⁶⁸Ni in the p3/2–f5/2–p1/2–g9/2 shell model with a Gaussian force, spin 0

⁶⁸Ni is modelled as twelve neutrons outside an inert ⁵⁶Ni core, in the finite basis of the orbits 1p3/2, 0f5/2, 1p1/2 and 0g9/2 at ε = 0, 0.8, 1.1 and 3.5 MeV. They interact only through the force v exp(−r₁₂²/(0.6 b)²), for oscillator orbitals of length b, with v = −48 MeV in spin singlets and 24 MeV in triplets. Bound E, the lowest of the 814 levels with spin I = 0 and either parity.

Bounds are rounded outwards (lower ones down, upper ones up). Gaps come from the printed numbers, and each set of other percentages is rounded to sum to 100%, counting any unlisted rest.

Some diagonal elements of the interaction V, in MeV:
f5/2–f5/2, J = 0, 2, 4: −0.84, −0.18, −0.06
f5/2–p1/2, J = 2, 3: −0.26, 0.09
f5/2–g9/2, J = 2…7: 0.34, 0.10, 0.11, −0.14, 0.07, −0.66
p1/2–p1/2, J = 0: −0.41
p1/2–g9/2, J = 4, 5: 0.10, −0.21
g9/2–g9/2, J = 0, 2, 4, 6, 8: −1.05, −0.22, −0.11, −0.06, −0.03
Between J = 0 pairs in p3/2, f5/2, p1/2, g9/2, V ≈ [−0.98, −0.47, −0.81, −0.55; −0.47, −0.84, −0.29, −1.23; −0.81, −0.29, −0.41, −0.43; −0.55, −1.23, −0.43, −1.05].

Average over all determinants of (p3/2)⁴ (f5/2)⁶ (p1/2)². Pair counts times means of the unrounded V are 6·(−0.30038) for p3/2–p3/2, 24·(−0.06257) for p3/2–f5/2, 8·(−0.24620) for p3/2–p1/2, 15·(−0.15252) for f5/2–f5/2, 12·(−0.05617) for f5/2–p1/2 and 1·(−0.40873) for p1/2–p1/2. With Σε = 7, this centroid, taken without regard to spin, is −1.64.

H is the sum over 66 pairs of V + (ε₁ + ε₂)/11, whose lowest eigenvalues are at least −2.543 (J = 0⁺), −0.989 (J = 2⁺), −0.767 (J = 0⁺), −0.333 (J = 4⁺) and −0.322 (J = 2⁺). So E ≥ 66·(−2.543) ≥ −167.84. By Yang's bound one pair state holds at most 12·12/(2·22) = 36/11 pairs, so filling the multiplets gives E ≥ (36/11)·(−2.543) + (180/11)·(−0.989) + (36/11)·(−0.767) + (324/11)·(−0.333) + (150/11)·(−0.322) ≥ −41.22.

Minimizing ⟨H⟩ over two-body density matrices that obey necessary conditions gives a lower bound. Coupled to good angular momentum, the matrix has 65 entries, with ⟨I²⟩ = 0. D, Q and G require ⟨O†O⟩ ≥ 0 for O = aa, a†a† and a†a, and T1 and T2 require ⟨O†O + OO†⟩ ≥ 0 for a†a†a† and a†a†a, in blocks labelled by the rank and parity of O. Where a row's optimum clearly violates a block not yet imposed, one is named.
conditions | blocks, largest size | E ≥ | gap | violated eigenvalue | time
D | 13, 6 | −113.8980 | 3953% | G(1⁺): −11 | 30 ms
DQ | 26, 6 | −61.5194 | 2096% | G(1⁺): −4.0 | 40 ms
DG | 29, 9 | −2.8126 | 14% | Q(0⁺): −0.014 | 0.1 s
DQG | 42, 9 | −2.7414 | 12% | T2(5/2⁺): −0.034 | 0.1 s
+T1 | 63, 16 | −2.6140 | 7.2% | T2(11/2⁺): −0.010 | 0.2 s
+T2 | 88, 50 | −2.4174 | 0.24% | – | 1 s
From above, seniority 0 (23 states, 9 ms) gives −2.1843 and diagonalization in the better parity sector (23,884 states, 1 s) gives −2.4107. So −2.4174 ≤ E ≤ −2.4107 MeV, with the lower bound from the +T2 row, whose own certificate isn't printed. Gaps to that upper bound are shares of 2.82 MeV, the depth of V's lowest eigenvalue.

In the trial state, the DQG certificate's squares make up its gap of 0.3307 MeV (G 51%, Q 39%, D 10%). Of its 16 G blocks, these matter most. Listed, from unrounded values, are the lowest eigenvalue at the DQ optimum, the MeV lost if the block is dropped, its squares' value in the trial state, and the main transitions in its leading square (where that is well determined).
block | eigenvalue | loss | value | transitions
(1⁺) | −4.00 | 0.71 | 0.03 | –
(2⁻) | −2.75 | 0.37 | 0.02 | 96% g9/2→f5/2, 4% f5/2→g9/2
(3⁺) | −4.00 | 0.14 | 0.03 | 37% f5/2→f5/2, 25% f5/2→p1/2, 15% p1/2→f5/2
(3⁻) | −2.11 | 0.062 | 0.01 | 59% g9/2→p3/2, 38% g9/2→f5/2
(4⁻) | −2.11 | 0.052 | 0.02 | 43% g9/2→f5/2, 30% g9/2→p1/2, 24% g9/2→p3/2
(2⁺) | −4.00 | 0.022 | 0.01 | 46% f5/2→p3/2, 17% p1/2→p3/2, 10% p3/2→f5/2
(5⁻) | −2.11 | 0.015 | 0.01 | 52% g9/2→f5/2, 23% g9/2→p1/2, 23% g9/2→p3/2
(5⁺) | −1.53 | 0.0074 | 0.02 | 76% g9/2→g9/2, 24% f5/2→f5/2

The orbits' occupations (uncertified), and the number of pairs in the fullest J = 0 state:
optimum | p3/2 | f5/2 | p1/2 | g9/2 | pairs
DQ | 2.00 | 3.00 | 1.00 | 6.00 | 26.93
DQG | 3.92 | 5.76 | 1.94 | 0.38 | 1.16
+T1 | 3.94 | 5.73 | 1.94 | 0.39 | 1.25
+T2 | 3.96 | 5.77 | 1.96 | 0.31 | 1.17
seniority 0 | 3.97 | 5.78 | 1.96 | 0.29 | 1.22
diagonalization | 3.96 | 5.78 | 1.96 | 0.30 | 1.16

The lowest level of each of these spins, with the same H, has these two lower bounds and upper bound:
I | DQG | +T2 | E ≤
0 | −2.75 | −2.42 | −2.41
2 | −2.66 | −2.34 | 1.57
4 | −2.37 | −1.95 | 0.79
6 | −1.87 | −1.29 | 0.70
8 | −1.16 | −0.35 | 2.58
10 | −0.24 | 0.86 | 3.10
Above the I = 0 level, I = 6 lies at 1.12 to 3.12, I = 4 lies at 0.46 to 3.21 and I = 2 lies at 0.07 to 3.99 MeV, and I = 8 and 10 lie above it too.